Is there a gap in a weighted Motzkin chain?

Each site of an infinite chain has the states |0⟩, |u⟩, |d⟩, and H = Σhᵢ, where hᵢ acts on 2 consecutive sites as P₁ + P₂ + P₃ + P₄, with orthogonal projectors on
P₁: |0u⟩ − |u0⟩
P₂: |d0⟩ − 3|0d⟩
P₃: |00⟩ − |ud⟩
P₄: |du⟩
Bound Δ, the infimum of the positive spectrum over all finite defects and domain walls between zero-energy states.

Lower bounds on the levels εₘ are rounded down.

The moves conserve the count N(u) − N(d). Up to period 3, the repeating patterns on which no term acts are u and d.

On 3 sites, h₁+h₂ splits the strings on which it acts into connected classes:
000 0ud u0d ud0: [[10,−5,0,−5], [−5,10,−5,0], [0,−5,14,−3], [−5,0,−3,6]]/10, characteristic polynomial 20x⁴ − 80x³ + 100x² − 40x + 1, eigenvalues 0.0268, 0.770, 1.23, 1.97
00u 0u0 u00 uud udu: [[2,−1,0,0,−1], [−1,2,−1,0,0], [0,−1,2,−1,0], [0,0,−1,1,0], [−1,0,0,0,3]]/2, characteristic polynomial (x − 1)(16x⁴ − 64x³ + 76x² − 24x + 1), eigenvalues 0.0489, 0.412, 1, 1.59, …
00d 0d0 udd d00 dud: [[14,−3,−5,0,0], [−3,10,0,−3,0], [−5,0,5,0,0], [0,−3,0,6,−5], [0,0,0,−5,15]]/10, characteristic polynomial (x − 1)(400x⁴ − 1600x³ + 1964x² − 728x + 81), eigenvalues 0.218, 0.309, 1, 1.69, …
0uu u0u uu0: [[1,−1,0], [−1,2,−1], [0,−1,1]]/2, eigenvalues 0, 1/2, 3/2
0du d0u du0: [[19,−3,0], [−3,6,−5], [0,−5,15]]/10, characteristic polynomial (x − 2)(20x² − 40x + 11), eigenvalues (10 − 3√5)/10, (10 + 3√5)/10, 2
0dd d0d dd0: [[9,−3,0], [−3,10,−3], [0,−3,1]]/10, eigenvalues 0, 7/10, 13/10
duu (and 1 more with this spectrum): 1

Lower bounds. Let εₘ be the least nonzero level of m consecutive terms with open ends. Terms more than 1 apart commute, so their products are ≥ 0, and ‖h‖ ≤ 1. Squaring the block and adding its translates, as Knabe did, then gives Δ ≥ (mεₘ − 1)/(m − 1), which no length below makes positive. A semidefinite program also looks for a γ for which H² − γH splits into positive m-term pieces and positive distant products, so Δ ≥ γ.
m | largest matrix | εₘ ≥ | in the class of | unknowns in the program | γ | seconds
2 | 5 | 0.0267 | 000 | 4 | fails (≈ −0.80) | 0.02
3 | 12 | 0.0556 | 000u | 54 | none | 0.02
4 | 30 | 0.0554 | 00uuu | 371 | none | 0.07
5 | 76 | 0.0517 | 00uuuu | – | not run | 0.03
6 | 196 | 0.0468 | 00uuuuu | – | not run | 0.1

Upper bounds. H maps a finite defect in such patterns only to other shapes and positions of it, and any positive level among these is at least Δ (z is the Bloch phase per step, tried at ±1). A search of hundreds of defects for low levels gave these examples:
- …ddd uuu… cannot move. On it H = 1.
- …ddd 0 ddd… only hops, in steps of 1. On it 10H = 10 − 3z − 3z⁻¹. At z = 1 this is 2/5.
- …uuu 0 uuu… only hops, in steps of 1. On it 2H = 2 − z − z⁻¹. Its rank is 0 at z = 1 but 1 at z = −1. So a band rises continuously from zero, as about 0.50 times the squared change in wave number.

Hence Δ = 0, and no block of any length could give a positive bound.